How small can Th¹⁴⁺ be?

The thorium ion Th¹⁴⁺ has 76 electrons and a fixed nucleus, with H = Σᵢ(−½∇ᵢ² − 90/rᵢ) + W (continuum, nonrelativistic, atomic units), where W sums 1/rᵢⱼ over 2850 pairs. What do bounds on energies prove about ⟨Σrᵢ⟩, ⟨Σrᵢ²⟩ and ⟨Σ1/rᵢ²⟩ in an exact ground state, of energy E?

Bounds are rounded outwards (lower ones down, upper ones up), as are the two percentages that pin ⟨Σ1/rᵢ²⟩. The gap and percentages come from the printed numbers.

The Hartree–Fock determinant [Xe] 4f¹⁴ 5d⁸ ³F gives E ≤ −24305. So for an observable A and any number t, a lower bound L on H + tA gives, in the ground state, t⟨A⟩ ≥ L − E ≥ L + 24305. Smearing the 76 electrons to Gaussians of width s lowers their repulsion, and their difference from a screening charge (charges q shaped like exp(−r²/a²)) has a positive Coulomb energy. Dropping that square gives Onsager's inequality W ≥ Σᵢu(rᵢ) − D, with u(r) = maxₛ[Σq erf(r/√(a² + s²))/r − 1/(√(2π)s)] and D = ΣΣqq′/√(π(a² + a′²)). That leaves independent electrons, whose lowest levels we add up. At t = 0, (q, a) = (3.6, 0.023), (13.4, 0.081), (32.7, 0.24), (26.2, 0.62) gives D ≤ 8736.88 (the unrounded sum of self-energies near 225, 884, 1777, 442 and cross terms near 646, 551, 172, 1952, 634, 1454). At a few radii, with one term for each Gaussian and the smeared electron's self-energy last, adding the terms as rounded:

r | best s | u(r) | screened charge 90 − ru
0.01 | 0.012 | 149 + 184 + 153 + 48 − 33 = 501 | 85.0
0.03 | 0.017 | 103 + 175 + 153 + 48 − 23 = 456 | 76.3
0.1 | 0.036 | 36.0 + 119.2 + 143.9 + 47.2 − 11.1 = 335.2 | 56.5
0.3 | 0.084 | 12.0 + 44.7 + 98.6 + 43.9 − 4.7 = 194.5 | 31.7
1 | 0.32 | 3.60 + 13.40 + 32.69 + 25.08 − 1.25 = 73.52 | 16.5

Lower bounds on the filled levels of −½∇² − 90/r + u are 1s² −3564.52, 2s² −627.60, 2p⁶ −608.69, 3s² −165.36, 3p⁶ −155.81, 3d¹⁰ −137.56, 4s² −48.74, 4p⁶ −44.28, 4d¹⁰ −35.84, 4f¹⁴ −24.12, 5s² −17.36, 5p⁶ −15.57, 5d⁸ −12.37, so E ≥ −15963.90 − 8736.88 ≥ −24701. That gap, 396 or 1.6% of the upper bound's size, gets divided by t, so t can't be small, while a large t distorts the atom.

The virial theorem puts the kinetic energy at T ≤ 24701. Hardy's inequality gives ⟨Σ1/rᵢ²⟩ ≤ 8T ≤ 197608. Filling oscillator shells, 2 × 1.5 + 6 × 2.5 + 12 × 3.5 + 20 × 4.5 + 30 × 5.5 + 6 × 6.5 = 354, gives ⟨Σrᵢ²⟩ ≥ 354²/2T ≥ 2.5. Filling hydrogenic ones gives ⟨Σ1/rᵢ⟩ ≤ 2√((2/2 + 8/8 + 18/18 + 32/32 + 16/50)T) ≤ 654, so ⟨Σrᵢ⟩ ≥ 76²/654 ≥ 8.8. Adding tA to the one-electron potential, and refitting the screening, gives, around the best t:

A | t | L | ⟨A⟩
Σ1/rᵢ² | −0.015 | −25392 | ≤ 72467
Σ1/rᵢ² | −0.03 | −26191 | ≤ 62867
Σ1/rᵢ² | −0.07 | −29201 | ≤ 69943
Σ1/rᵢ² | 0.03 | −23548 | ≥ 25233
Σ1/rᵢ² | 0.07 | −22332 | ≥ 28185
Σ1/rᵢ² | 0.15 | −20538 | ≥ 25113
Σrᵢ | 70 | −22984 | ≥ 18.8
Σrᵢ | 150 | −21257 | ≥ 20.3
Σrᵢ | 300 | −18361 | ≥ 19.8
Σrᵢ² | 100 | −23588 | ≥ 7.1
Σrᵢ² | 200 | −22759 | ≥ 7.7
Σrᵢ² | 500 | −20974 | ≥ 6.6

With the term 200r², (q, a) = (2, 0.017), (8.1, 0.054), (17.9, 0.14), (47.7, 0.32) gives D ≤ 10465.53 and, per electron, the lower bounds 1s² −3523.89, 2s² −589.40, 2p⁶ −570.17, 3s² −128.44, 3p⁶ −118.93, 3d¹⁰ −100.73, 4s² −3.10, 4p⁶ 1.17, 4d¹⁰ 8.93, 4f¹⁴ 18.48, 5s² 58.20, 5p⁶ 60.18, 5d⁸ 63.30, so H + tA ≥ −12292.64 − 10465.53 ≥ −22759. Hence ⟨Σrᵢ²⟩ ≥ (−22759 + 24305)/200 ≥ 7.7.

With the term 150r, (q, a) = (2.7, 0.02), (11.3, 0.067), (28.5, 0.19), (33.3, 0.38) gives D ≤ 10413.58 and, per electron, the lower bounds 1s² −3520.01, 2s² −578.61, 2p⁶ −560.49, 3s² −110.02, 3p⁶ −101.12, 3d¹⁰ −84.25, 4s² 20.55, 4p⁶ 24.68, 4d¹⁰ 32.21, 4f¹⁴ 41.56, 5s² 77.38, 5p⁶ 79.40, 5d⁸ 82.78, so H + tA ≥ −10842.92 − 10413.58 ≥ −21257. Hence ⟨Σrᵢ⟩ ≥ (−21257 + 24305)/150 ≥ 20.3.

The term −0.03/r² lowers the effective l of s states to √(¼ − 0.06) − ½ = −0.064. Then (q, a) = (3.2, 0.02), (13.7, 0.077), (32.7, 0.24), (26, 0.6) gives D ≤ 8826.63 and, per electron, the lower bounds 1s² −4124.93, 2s² −685.94, 2p⁶ −623.79, 3s² −178.49, 3p⁶ −158.99, 3d¹⁰ −138.75, 4s² −52.04, 4p⁶ −44.89, 4d¹⁰ −35.92, 4f¹⁴ −24.03, 5s² −18.35, 5p⁶ −15.84, 5d⁸ −12.52, so H + tA ≥ −17363.84 − 8826.63 ≥ −26191. Hence ⟨Σ1/rᵢ²⟩ ≤ (−26191 + 24305)/(−0.03) ≤ 62867.

For comparison, per electron in the determinant's (not canonical) orbitals:

subshell | ⟨1/r²⟩ | ⟨r⟩ | ⟨r²⟩
1s | 16034 | 0.0168 | 0.000377
2s | 1815 | 0.0703 | 0.00580
2p | 607 | 0.0593 | 0.00426
3s | 424 | 0.175 | 0.0350
3p | 142 | 0.166 | 0.0320
3d | 83.2 | 0.144 | 0.0242
4s | 114 | 0.375 | 0.158
4p | 38.1 | 0.375 | 0.159
4d | 21.3 | 0.372 | 0.159
4f | 12.9 | 0.361 | 0.152
5s | 29.5 | 0.771 | 0.661
5p | 9.68 | 0.801 | 0.716
5d | 5.00 | 0.873 | 0.856
sum over all 76 | 42879 | 28.4 | 18.0

So ⟨Σ1/rᵢ²⟩, of which 1s supplies 75%, is pinned between 65% and 147% of the determinant's value. The bound on ⟨Σrᵢ⟩ reaches 71% (from T alone, 31%), and that on ⟨Σrᵢ²⟩, of which 5d supplies 38%, reaches 43% (from T alone, 14%). Neither gets an upper bound, since for t < 0 the energy is unbounded below.